Bounds on ground-state correlations in the infinite-U Hubbard model on the anisotropic triangular lattice at n = 3/5

Spin-½ electrons move on an infinite two-dimensional lattice, and the operators c are projected so that no site is doubly occupied. The bond vectors, in the lattice basis, are of two types:
  α (sides): (1,0), (0,1), with t = 1
  β (one diagonal): (1,1), with t = 0.8
Each site has six bonds.

  H = −Σ_bonds t T_ij,

with T_ij = Σ_σ (c†_iσ c_jσ + h.c.) and n_i = n_i↑ + n_i↓. There are n = 3/5 electrons per site, and e is the ground-state energy per site. What can be proved about ⟨S(00)·S(11)⟩ and ⟨T(00,01)⟩, with S_i the spin at i, and about other local means, in any ground state averaged over the translations and point symmetries of H? Sites are named by position, so 10 is the site at (1,0).

Bounds and proved ranges are rounded outwards (lower ends down, upper ends up), and a tiny safety margin can shift even round values. Percentages and ratios come from the printed numbers.

Averaging also over spin rotations changes none of the means bounded here. The state's expectation values (moments) have the given density, and obey four more kinds of constraint. Minimizing and maximizing a mean over all symmetric moments that do so is a semidefinite program, whose dual certifies the range.

Positivity: ⟨O†O⟩ ≥ 0 for every O on one bond, and for all linear combinations of the following. Operators are taken from windows: those of radius 0 to 2, counted in bonds, around the site 00 hold 1, 7 and 19 sites. The largest supplies c_i. That of radius 1 supplies S_i; n_i; c†_i c_j; c_i c_j; ñ_i c_j; S_i c_j; S_i S_j; S_i c_l. Here a pair i, j is a bond; l is two bonds from i; ñ_i = n_i − 2/3. Adjoints and all spin components are included. Positivity is also imposed for all O on the sites 00 01 02 11 12. These involve 756 moments and give e ≥ −1.227.

Energy: a ground state lies below every trial state. Uncorrelated sites, filled at random, have energy 0. A Fermi sea with one fixed spin direction on each site (a net spin of 0.30 per site) gives e ≤ −0.822. Separate strips holding 5/6 of the bonds, in matrix-product states of bond dimension 120, give e ≤ −0.958. So the moments' energy is held below −0.958.

Stationarity: ⟨[H, O]⟩ = 0 for every number-conserving O. A search among O of low degree gave two independent equations with no new moments.

Stability: the state is a ground state of H − μN for some chemical potential μ, so ⟨O†[H − μN, O]⟩ ≥ 0. This is imposed for linear combinations of one-site operators from the window of radius 1. Since μ is unknown, they have to conserve N. For Hermitian O it is the sum rule ⟨[O, [H, O]]⟩ ≥ 0:
  O = n(00) gives 4⟨T(00,01)⟩ + 1.6⟨T(00,11)⟩ ≥ 0.

The table has the proved ranges as constraints are added, and then as some are weakened again.
constraints | ⟨S(00)·S(11)⟩ | ⟨T(00,01)⟩ | seconds
single bonds and energy | −0.451 to 0.151 | 0.158 to 0.801 | <0.1
positivity and energy | −0.238 to 0.102 | 0.218 to 0.506 | 7
+ stationarity | −0.231 to 0.099 | 0.219 to 0.505 | 7
+ stability | −0.231 to 0.099 | 0.219 to 0.505 | 7
all four, with the mean-field ceiling −0.822 | −0.248 to 0.112 | 0.142 to 0.505 | 7
no energy ceiling | −0.301 to 0.151 | −0.062 to 0.505 | 6
no energy ceiling and no stability | −0.301 to 0.151 | −0.506 to 0.505 | 6
For ⟨S(00)·S(11)⟩, stationarity narrows the range by 2.9%. With no ceiling it is 1.4 times as wide. For ⟨T(00,01)⟩, stationarity narrows the range hardly at all. With no ceiling it is 2.0 times as wide, and there stability cuts 44% of the range.

With all constraints, the proved ranges are these, beside uncertified values.
mean | bonds apart | proved range | best trial state | mean field
⟨T(00,01)⟩ | 1 | 0.219 to 0.505 | 0.362 | 0.328
⟨T(00,11)⟩ | 1 | −0.040 to 0.650 | 0.294 | 0.208
⟨T(00,20)⟩ | 2 | −0.422 to 0.386 | −0.056 | −0.106
⟨T(00,21)⟩ | 2 | −0.363 to 0.321 | 0.013 | −0.155
⟨T(00,22)⟩ | 2 | −0.619 to 0.513 | −0.018 | −0.085
⟨S(00)·S(11)⟩ | 1 | −0.231 to 0.099 | −0.076 | 0.087
⟨S(00)·S(01)⟩ | 1 | −0.160 to 0.085 | −0.056 | 0.083
⟨S(01)·S(10)⟩ | 2 | −0.340 to 0.128 | −0.002 | 0.088
⟨S(00)·S(22)⟩ | 2 | −0.364 to 0.135 | 0.005 | 0.090
⟨S(00)·S(21)⟩ | 2 | −0.241 to 0.123 | 0.002 | 0.088
⟨n(00) n(01)⟩ | 1 | 0.248 to 0.415 | 0.329 | 0.333
⟨n(00) n(11)⟩ | 1 | 0.232 to 0.446 | 0.340 | 0.349
⟨n(00) n(21)⟩ | 2 | 0.217 to 0.513 | 0.357 | 0.354
⟨n(00) n(20)⟩ | 2 | 0.205 to 0.524 | 0.356 | 0.357
⟨n(00) n(22)⟩ | 2 | 0.172 to 0.544 | 0.358 | 0.358
⟨n(01) n(10)⟩ | 2 | 0.205 to 0.525 | 0.356 | 0.352

The sign of the spin correlation is left open for ⟨S(00)·S(11)⟩, ⟨S(00)·S(01)⟩, ⟨S(01)·S(10)⟩, ⟨S(00)·S(22)⟩ and ⟨S(00)·S(21)⟩. The ranges exclude none of the mean-field values. The energy itself is known to 28% of the 0.958 gained over the uncorrelated sites: −1.227 ≤ e ≤ −0.958.